One qubit and two modes with longitudinal and transverse coupling

With Pauli matrices X, Y, Z and untruncated oscillators a and b, in units of a's quantum,
H = 0.5Z + a†a + 1.5b†b + Z(a + a†) + 0.8X(b + b†).
Bound the ground energy E from below, by sums of squares and by constraints on the ground state's moments.

Bounds are rounded outwards (lower ones down, upper ones up). Gaps and percentages come from the printed numbers, unless stated otherwise.

H is real and commutes with Z(−1)^(b†b). A Ritz state with up to 12 quanta gives E ≤ −1.61766818, which is S ≈ 1.12 below the uncoupled level at −0.500. Dropping the squares A†A with A = Z + a and 1.5A†A with A = (8/15)X + b leaves −107/75 + 0.5Z, so E ≥ −1.9267, a gap of 0.28 S.

Any other squares A†A may be dropped too, if what remains acts on the qubit alone. Letting A combine a, a†, b, b† and qubit operators of the same symmetry gives −1.7944, closing 43% of that gap. Further terms in A, the best pair first, with the runners-up in brackets:
iYb and iYb†: −1.6418, 92% closed (in their place, the pair with iYa would reach about −1.6418 and that with Xb −1.6558).
Za and Za†: −1.6229, 98% closed (in their place, the pair with Xb would reach about −1.6335 and that with Xa −1.6381).
Xb and Xb†: −1.6200, 99% closed (in their place, the pair with Xa would reach about −1.6229 and that with iYa −1.6229).

Pruned and rounded, such a certificate is H = R + Σ Qᵢⱼvᵢ†vⱼ, with Q positive semidefinite and given by its lower triangle:
v = (Z, a, a†, Za, Za†, iYb, iYb†),
Q = [1.045; 0.501, 0.25; 0.499, 0.249, 0.25; −0.499, −0.249, −0.249, 0.25; 0.499, 0.249, 0.249, −0.249, 0.25; 0.522, 0.145, 0.146, −0.145, 0.145, 1.408; 0.278, 0.146, 0.145, −0.145, 0.145, 0, 0.092].
Expanding reproduces H's terms with oscillators, for example:
Za: 0.501 + 0.499 = 1
Xb: 0.522 + 0.278 = 0.8
a†a: 0.25 + 0.25 + 0.25 + 0.25 = 1
b†b: 1.408 + 0.092 = 1.5
a: −0.499 + 0.499 = 0
a²: 0.249 − 0.249 = 0
Za²: 0.249 − 0.249 = 0
Za†a: −2·0.249 + 2·0.249 = 0
Xab: −0.145 + 0.145 = 0
Xb†a: −0.145 + 0.145 = 0
What remains is R = −1.637 + 0.002Z, whose lowest eigenvalue gives E ≥ −1.639. This short version closes 93% of the first gap.

Allowing every A that is linear in the oscillators is the same as minimizing ⟨H⟩ over moments of degree 2 with all ⟨A†A⟩ ≥ 0, and gives −1.6200. An eigenstate also has ⟨[H, O]⟩ = 0, which that optimum violates. For example, with shares from unrounded bounds:
[H, Za] = −1 − Za − 1.6i(Yab + Yb†a) has the mean 0.0074. Imposed alone, it closes 1.6% of what is left.
[H, Xb] = −0.8 − 1.5Xb + iYb + 2i(Yab + Ya†b) has the mean 0.010. Imposed alone, it closes under 1% of what is left.
[H, iYb] = −0.8Z + Xb − 1.5iYb + 2(Xab + Xa†b) − 1.6(Zb² + Zb†b) has the mean −0.0014. Imposed alone, it closes under 1% of what is left.
A ground state has ⟨O†[H, O]⟩ ≥ 0 as well, since O cannot lower its energy. The cases that limit the fourth moments are
O = a²: ⟨2Za†²a + 2a†²a²⟩ ≤ 0.
O = ab: ⟨0.8Xa†b†a + Za†b†b + 2.5a†b†ab⟩ ≤ 0.
O = b²: ⟨1.6Xb†²b + 3b†²b²⟩ ≤ 0.

In the table O runs over the products whose commutator fits the degree, and ⟨Oᵢ†[H, Oⱼ]⟩ is a positive matrix.
constraints | moments | lower bound | gap/S | time
degree 2: squares | 17 | −1.6200 | 0.0021 | 10 ms
and [H, O] | 17 | −1.6195 | 0.0016 | 10 ms
and O†[H, O] | 17 | −1.6195 | 0.0016 | 20 ms
degree 4: squares alone | 75 | −1.6200 | 0.0021 | 50 ms
and O†[H, O] for O = a², ab, b² | 75 | −1.61783 | 1.4e-4 | 40 ms
and [H, O] | 75 | −1.617755 | 7.8e-5 | 40 ms
and O†[H, O] | 75 | −1.61766827 | 8.0e-8 | 80 ms
Squares of degree 4 alone gain nothing, as their quartic terms cannot cancel. The solver's residuals are bounded with the ground state's ‖aᵏψ‖ ≤ 1 and ‖bᵏψ‖ ≤ (8/15)ᵏ, which follow from taking those powers for O. Maximizing ⟨H⟩ under the last row's constraints gives E ≤ −1.61753 with no trial state.

With ⟨H⟩ held below the Ritz bound, the sixth row encloses these moments of the equal mixture of ground states:
moment | first row's optimum (uncertified) | proved
⟨Z⟩ | −0.942 | [−0.9508, −0.9502]
⟨Za⟩ | −0.920 | [−0.9219, −0.9215]
⟨Xb⟩ | −0.164 | [−0.1594, −0.1591]
⟨a²⟩ | 0.920 | [0.9215, 0.9219]
⟨a†a⟩ | 0.903 | [0.9076, 0.9082]
⟨b†b⟩ | 0.034 | [0.0318, 0.0321]